A parabolic quantum dot with Dresselhaus coupling in a magnetic field

An electron in the continuum plane has H = ½π² + 2r² + (1/3)(σ_xπ_x − σ_yπ_y) + σ_z, with π = p + 1.5(−y, x) for a field B = 3, Pauli matrices σ and ħ = m = e = 1. Enclose E, the second level with J = L_z − σ_z/2 = −5/2.

Bounds, including intermediate ones, are rounded outwards (lower ones down, upper ones up). Relative gaps and percentages come from the printed numbers.

The Fock–Darwin frequencies are Ω = √(4 + 2.25) = 2.5 and Ω ± B/2 = 4 and 1. With n₊ and n₋ circular quanta, L_z = n₊ − n₋ and the energy is 2.5 + 4n₊ + n₋ + σ_z. The coupling raises n₊ while turning ↓ to ↑, with the squared element (1/3·4)²(n₊ + 1)/2.5 = (32/45)(n₊ + 1), and raises n₋ while turning ↑ to ↓, with (2/45)(n₋ + 1). The sector is a chain with energies aᵢ and bonds bᵢ from i to i + 1:
i | n₊, n₋, spin | aᵢ | bᵢ²
0 | 0, 2, ↑ | 5.5 | 2/15
1 | 0, 3, ↓ | 4.5 | 32/45
2 | 1, 3, ↑ | 10.5 | 8/45
3 | 1, 4, ↓ | 9.5 | 64/45
4 | 2, 4, ↑ | 15.5 | 2/9
5 | 2, 5, ↓ | 14.5 | 32/15
6 | 3, 5, ↑ | 20.5 | 4/15

Cutting the chain gives upper bounds. For lower bounds, Cauchy–Schwarz trades each bond b of the tail for shifts −w and −b²/w of its two sites. If the tail then stays above ε, there are at most as many levels below ε as negative pivots dᵢ = aᵢ − ε − bᵢ²/dᵢ₊₁.

Keep 3 sites, with w alternating between 0.048 and 0.15 from b₂ on. Site 3 becomes 9.5 − 0.15 − (8/45)/0.048 ≥ 5.64629, and site 4 becomes 15.5 − 0.048 − (64/45)/0.15 ≥ 5.97051. Every two sites these rise by 4.1 and 0.26. At ε = 5.60639:
  d₂ = 4.89361 − 0.048 ≈ 4.8456
  d₁ = −1.10639 − (32/45)/4.8456 ≈ −1.253144
  d₀ = −0.10639 + (2/15)/1.253144 ≈ 0.0000091
With one negative pivot, E ≥ 5.60639. The plain cut at ε = 5.60652 has
  d₂ = 4.89348
  d₁ = −1.10652 − (32/45)/4.89348 ≈ −1.2518381
  d₀ = −0.10652 + (2/15)/1.2518381 ≈ −0.0000100
With two negative pivots, E ≤ 5.60652.

Keep 5 sites, with w alternating between 0.026 and 0.15 from b₄ on. Site 5 becomes 14.5 − 0.15 − (2/9)/0.026 ≥ 5.802991452, and site 6 becomes 20.5 − 0.026 − (32/15)/0.15 ≥ 6.251777777. Every two sites these rise by 3.3 and 0.26. At ε = 5.606399733:
  d₄ = 9.893600267 − 0.026 ≈ 9.8676003
  d₃ = 3.893600267 − (64/45)/9.8676003 ≈ 3.74946976
  d₂ = 4.893600267 − (8/45)/3.74946976 ≈ 4.846186155
  d₁ = −1.106399733 − (32/45)/4.846186155 ≈ −1.2531359681
  d₀ = −0.106399733 + (2/15)/1.2531359681 ≈ 0.00000000073
With one negative pivot, E ≥ 5.606399733. The plain cut at ε = 5.606399745 has
  d₄ = 9.893600255
  d₃ = 3.893600255 − (64/45)/9.893600255 ≈ 3.74984851796
  d₂ = 4.893600255 − (8/45)/3.74984851796 ≈ 4.846190932483
  d₁ = −1.106399745 − (32/45)/4.846190932483 ≈ −1.2531358354715
  d₀ = −0.106399745 + (2/15)/1.2531358354715 ≈ −0.0000000000089
With two negative pivots, E ≤ 5.606399745.

In exact arithmetic, with gaps relative to the oscillator energy 2.5:
sites | first w | lower | upper | relative gap | seconds
2 | 0.15 | 5.606 | 5.620 | 0.0056 | 0.04
3 | 0.048 | 5.60639 | 5.60652 | 5.2e-5 | 0.04
4 | 0.15 | 5.6063995 | 5.6064039 | 1.8e-6 | 0.04
5 | 0.026 | 5.606399733 | 5.606399745 | 4.8e-9 | 0.04

The eigenstate's weights on sites 0 to 4 are about 0.91953, 0.07807, 0.00236, 3.0e-5 and 4.4e-7 (uncertified). They give ⟨σ_z⟩ ≈ 0.844. Second-order perturbation theory from site 0 gives 5.5 + (2/15)/1 ≈ 5.6333, which is above the best upper bound by 1.1% of 2.5.

The lowest level at six values of J:
J | without the coupling | lower | upper
3/2 | 5.5 | 5.27134 | 5.27135
1/2 | 1.5 | 1.38356 | 1.38357
−1/2 | 2.5 | 2.34562 | 2.34563
−3/2 | 3.5 | 3.30993 | 3.30994
−5/2 | 4.5 | 4.27615 | 4.27616
−7/2 | 5.5 | 5.24399 | 5.24400
Of these, J = 1/2 is the lowest. Any other J has n₊ ≥ 2 or n₋ ≥ 4, so its quanta carry at least 4. Completing squares with a share 0.2 of that energy absorbs the coupling, and leaves at least 2.5 + 0.8·4 + min(−1 − (8/45)/0.2, 1 − (2/45)/0.2) ≥ 3.811, so J = 1/2 is the ground state.